Chiral Rabi model with a Kerr term: bounds on ⟨b†b⟩

A doublet (σz = ±1, σ₊ = σ₋† = |↑⟩⟨↓|) couples to untruncated oscillators a and b. In units of a's quantum,
H = a†a + b†b + 0.5σz + 0.2a†²a² + 0.4(aσ₊ + a†σ₋) + 0.4(b†σ₊ + bσ₋).
Enclose ⟨b†b⟩ in the lowest of the states that H connects to |0,1,↓⟩ (no quanta in a, one in b).

Bounds are rounded outwards (lower ones down, upper ones up), and pivots are rounded down. Widths come from the printed numbers.

aσ₊ annihilates |0,1,↓⟩, and b†σ₊ and a†σ₋ alternately generate |0,1,↓⟩, |0,2,↑⟩, |1,2,↓⟩, |1,3,↑⟩, |2,3,↓⟩, …. In this chain d(n) = ⟨n|H|n⟩ and β(n) = ⟨n−1|H|n⟩², counting sites from 0.
|j,j+1,↓⟩: d(2j) = j + (j+1) − 0.5 + 0.2j(j−1) = 0.2j² + 1.8j + 0.5, β(2j) = 0.16j.
|j,j+2,↑⟩: d(2j+1) = j + (j+2) + 0.5 + 0.2j(j−1) = 0.2j² + 1.8j + 2.5, β(2j+1) = 0.16(j+2).
Thus d = 0.5, 2.5, 2.5, 4.5, 4.9, 6.9, 7.7, 9.7, … and β = 0, 0.32, 0.16, 0.48, 0.32, 0.64, 0.48, 0.8, ….

The lowest state is a trial state for H + εb†b, whose lowest level therefore obeys E(ε) ≤ E(0) + ε⟨b†b⟩. So E(0) is needed from above, and E(±ε) from below. The state ψ = (100, −27, 5, −1) has Σψ² = 10755 and Σdψ² = 5000 + 1822.5 + 62.5 + 4.5 = 6889.5, and the links subtract 2(2700√0.32 + 135√0.16 + 5√0.48) ≥ 3169.6, so ⟨H⟩ ≤ (6889.5 − 3169.6)/10755 ≤ 0.3459. Its own value of b†b, (10000 + 1458 + 50 + 3)/10755 ≈ 1.07, is no bound.

For ε = 0.05, d(2j) = 0.2j² + 1.85j + 0.55 and d(2j+1) = 0.2j² + 1.85j + 2.6. For any weight q > 0, a link can lower the energy by at most qψ(n)² + (β/q)ψ(n−1)², by a completed square. So H ≥ diag R, with R(n) = d(n) − q(n) − β(n+1)/q(n+1) and q(0) = 0. The weights q(2j) = 1.25j and q(2j+1) = 1.25(j+2) give
R(2j) = 0.2j² + 1.85j + 0.55 − 1.25j − 0.128 = 0.2j² + 0.6j + 0.422,
R(2j+1) = 0.2j² + 1.85j + 2.6 − 1.25(j+2) − 0.128 = 0.2j² + 0.6j − 0.028.
Beyond site 3, R(n) ≥ R(5) = 1.972 ≥ x = 0.3992, so there the pivots of H − x, eliminated inwards by p(n) = d(n) − x − β(n+1)/p(n+1), are at least q(n). From q(4) = 2.5, rounding down:
p(3): 4.2508 − 0.32/2.5 → 4.1228
p(2): 2.2008 − 0.48/4.1228 → 2.0843
p(1): 2.2008 − 0.16/2.0843 → 2.124
p(0): 0.1508 − 0.32/2.124 → 0.0001
All are positive, so E(0.05) ≥ 0.3992.

For ε = −0.05, d(2j) = 0.2j² + 1.75j + 0.45 and d(2j+1) = 0.2j² + 1.75j + 2.4. The same q gives R(2j) = 0.2j² + 0.5j + 0.322 and R(2j+1) = 0.2j² + 0.5j − 0.228. Beyond site 3, R(n) ≥ R(5) = 1.572 ≥ x = 0.292, and from q(4) = 2.5:
p(3): 4.058 − 0.32/2.5 → 3.93
p(2): 2.108 − 0.48/3.93 → 1.9858
p(1): 2.108 − 0.16/1.9858 → 2.0274
p(0): 0.158 − 0.32/2.0274 → 0.0001
So E(−0.05) ≥ 0.292.

Hence ⟨b†b⟩ ≥ (0.3992 − 0.3459)/0.05 = 1.066 and ⟨b†b⟩ ≤ (0.3459 − 0.292)/0.05 = 1.078. With more digits in the energies, and ⟨b†b⟩ ≈ 1.07 as the scale:
last site kept | ε | lower | upper | width/⟨b†b⟩
1 | ±0.1 | 0.98 | 1.17 | 0.18
1 | ±0.01 | 0.19 | 1.95 | 1.6
1 | ±0.001 | −7.7 | 9.9 | 16
3 | ±0.1 | 1.0685 | 1.0753 | 0.0064
3 | ±0.01 | 1.0704 | 1.0731 | 0.0025
3 | ±0.001 | 1.061 | 1.082 | 0.020
6 | ±0.1 | 1.0686 | 1.0752 | 0.0062
6 | ±0.01 | 1.07144 | 1.07210 | 6.2e-4
6 | ±0.001 | 1.071735 | 1.071801 | 6.2e-5

The curvature −E″(0) ≈ 0.065 adds about 0.065|ε| to the width at small ε, while errors in the energies are divided by |ε|. From the row with last site 6 and ε = ±0.001, 1.071735 ≤ ⟨b†b⟩ ≤ 1.071801.